Ground-state bootstrap of a double well coupled to two harmonic modes

On the whole of ℝ³, with ħ = 1, H = ½(p_x² + p_y² + p_z²) + V and
  V = 0.25(x² − 2)² + 0.25x + (y − x)² + (z − x²/2)².
Bound the ground energy E₀ on both sides.

Bounds, including derived ones, are rounded outwards (lower ones down, upper ones up). Widths and growth factors come from the printed numbers, and keep two significant digits.

Expanded, V = 0.5x⁴ − x²z − 2xy + y² + z² + 0.25x + 1. The partial derivatives of V are
  V_x = 2x³ − 2xz − 2y + 0.25
  V_y = −2x + 2y
  V_z = −x² + 2z
Stationarity, ⟨[H, O]⟩ = 0, gives
  O = xp_x: ⟨p_x²⟩ = 2⟨x⁴⟩ − 2⟨x²z⟩ − 2⟨xy⟩ + 0.25⟨x⟩
  O = yp_y: ⟨p_y²⟩ = −2⟨xy⟩ + 2⟨y²⟩
  O = zp_z: ⟨p_z²⟩ = −⟨x²z⟩ + 2⟨z²⟩
  O = p_x: 2⟨x³⟩ − 2⟨xz⟩ − 2⟨y⟩ + 0.25 = 0
  O = p_y: −2⟨x⟩ + 2⟨y⟩ = 0
So E₀ = ⟨ε⟩, with ε = 1.5x⁴ − 2.5x²z − 4xy + 2y² + 2z² + 0.375x + 1.

Every state has ⟨O†O⟩ ≥ 0, and the ground state also has ⟨O†[H, O]⟩ ≥ 0, as O cannot lower its energy. For O = ∂_x + W, with a polynomial W, these are ⟨P⟩ ≥ 0 and ⟨N⟩ ≥ 0, where
  P = xV_x + W² − W_x, N = ½V_xx − 2WV_x + 0.5|∇W|², and likewise in the other variables.

From below:
  O = ∂_x + 0.45 + x − 0.92y + 0.05z − 0.24x²: P₁ = 2.0576x⁴ − 0.48x³ + 0.4416x²y − 2.024x²z + 0.784x² − 3.84xy + 0.1xz + 0.8464y² − 0.092yz + 0.0025z² + 1.63x − 0.828y + 0.045z − 0.7975
  O = ∂_y + 0.39 − 0.94x + y + 0.02z − 0.2x²: P₂ = 0.04x⁴ + 0.376x³ − 0.4x²y − 0.008x²z + 0.7276x² − 3.88xy − 0.0376xz + 3y² + 0.04yz + 0.0004z² − 0.7332x + 0.78y + 0.0156z − 0.8479
  O = ∂_z − 0.02 − 0.03x + 0.02y + 1.4z − 0.68x²: P₃ = 0.4624x⁴ + 0.0408x³ − 0.0272x²y − 2.904x²z + 0.0281x² − 0.0012xy − 0.084xz + 0.0004y² + 0.056yz + 3.96z² + 0.0012x − 0.0008y − 0.056z − 1.3996
  ε − 0.5P₁ − 0.5P₂ − 0.5P₃ = 0.22x⁴ + 0.0316x³ − 0.0072x²y − 0.032x²z − 0.76985x² − 0.1394xy + 0.0108xz + 0.0766y² − 0.002yz + 0.01855z² − 0.074x + 0.0244y − 0.0023z + 2.5225
This equals 1.63 + vᵀGv, where the positive pivots of G's Gaussian elimination show that it is a sum of squares:
  v = (z, y, x², x, 1), G = [0.01855, −0.001, −0.016, 0.0054, −0.00115; −0.001, 0.0766, −0.0036, −0.0697, 0.0122; −0.016, −0.0036, 0.22, 0.0158, −0.42; 0.0054, −0.0697, 0.0158, 0.07015, −0.037; −0.00115, 0.0122, −0.42, −0.037, 0.8925], pivots ≈ 0.019, 0.077, 0.21, 0.0043, 0.019
Hence E₀ ≥ 1.63.

Give weight 1 to x and weight 2 to y, z and each momentum. Both conditions, for all O up to a total weight, and stationarity, for products of two such O, form a semidefinite program in the moments. Its least and greatest ⟨H⟩ bound E₀, and its duals are checked exactly. The width between the bounds is relative to the zero-point energy, E₀ − min V ≈ 2.69.

constraints | free moments | lower | upper | width | seconds
⟨V⟩ with position moments only | 13 | −0.3611 | none | — | 0.01
weight 2, without ⟨O†[H, O]⟩ ≥ 0 | 9 | 1.73 | none | — | 0.02
weight 2 (8 operators) | 10 | 1.73 | 2.82 | 0.41 | 0.04
weight 3 (14 operators) | 28 | 2.284 | 2.73 | 0.17 | 0.08
weight 4 (35 operators) | 60 | 2.324049 | 2.3253 | 4.7×10⁻⁴ | 0.8
weight 5 (56 operators) | 136 | 2.3241159 | 2.324137 | 7.8×10⁻⁶ | 6
weight 6 (112 operators) | 221 | 2.32412233 | 2.32412236 | 1.1×10⁻⁸ | 80

Trial states give E₀ ≤ 2.55 (Hartree product) and E₀ ≤ 2.32412235 (24 oscillator states a variable). The bootstrap's upper bound passes the first at weight 4.

With constraints left out at weight 4, each bound's distance from the opposite end of the best interval, [2.32412233, 2.32412235], grows by the factor in brackets:

restriction | lower | upper
no product of two momenta | 2.32315 (×13) | 2.408 (×71)
⟨O†O⟩ only to weight 3 | 2.3230 (×15) | 2.353 (×25)
no O of weight 4 acts on x | 2.308 (×220) | 2.68 (×300)
no O of weight 4 acts on y | 2.32322 (×12) | 2.365 (×35)
no O of weight 4 acts on z | 2.3230 (×15) | 2.347 (×19)

The same constraints bound other means. The further columns are uncertified.

mean of | certified at weight 4 | a loose optimum at weight 2, without ⟨O†[H, O]⟩ ≥ 0 | Hartree product state
x | [−0.9908, −0.9844] | −0.055 | −1.13
y | [−0.9908, −0.9844] | −0.055 | −1.13
z | [0.6905, 0.6927] | 1.01 | 0.73
x² | [1.3811, 1.3853] | 2.03 | 1.47
y² | [1.5365, 1.5420] | 2.06 | 1.62
z² | [0.9478, 0.9504] | 1.39 | 0.89
xy | [1.2240, 1.2290] | 1.79 | 1.27
yz | [−0.8165, −0.8122] | −0.15 | −0.83
xz | [−0.8470, −0.8425] | −0.15 | −0.83

The covariance of x and y is in [0.242, 0.260], so they are correlated. The variance of z is at least 0.467, so the dipole sum rule makes its polarizability at least 4 × 0.467² ≥ 0.872. The harmonic approximation min V + ½Σω, with min V ≈ −0.361 and ω ≈ 0.86, 1.41, 3.48, gives 2.514, which is provably too high.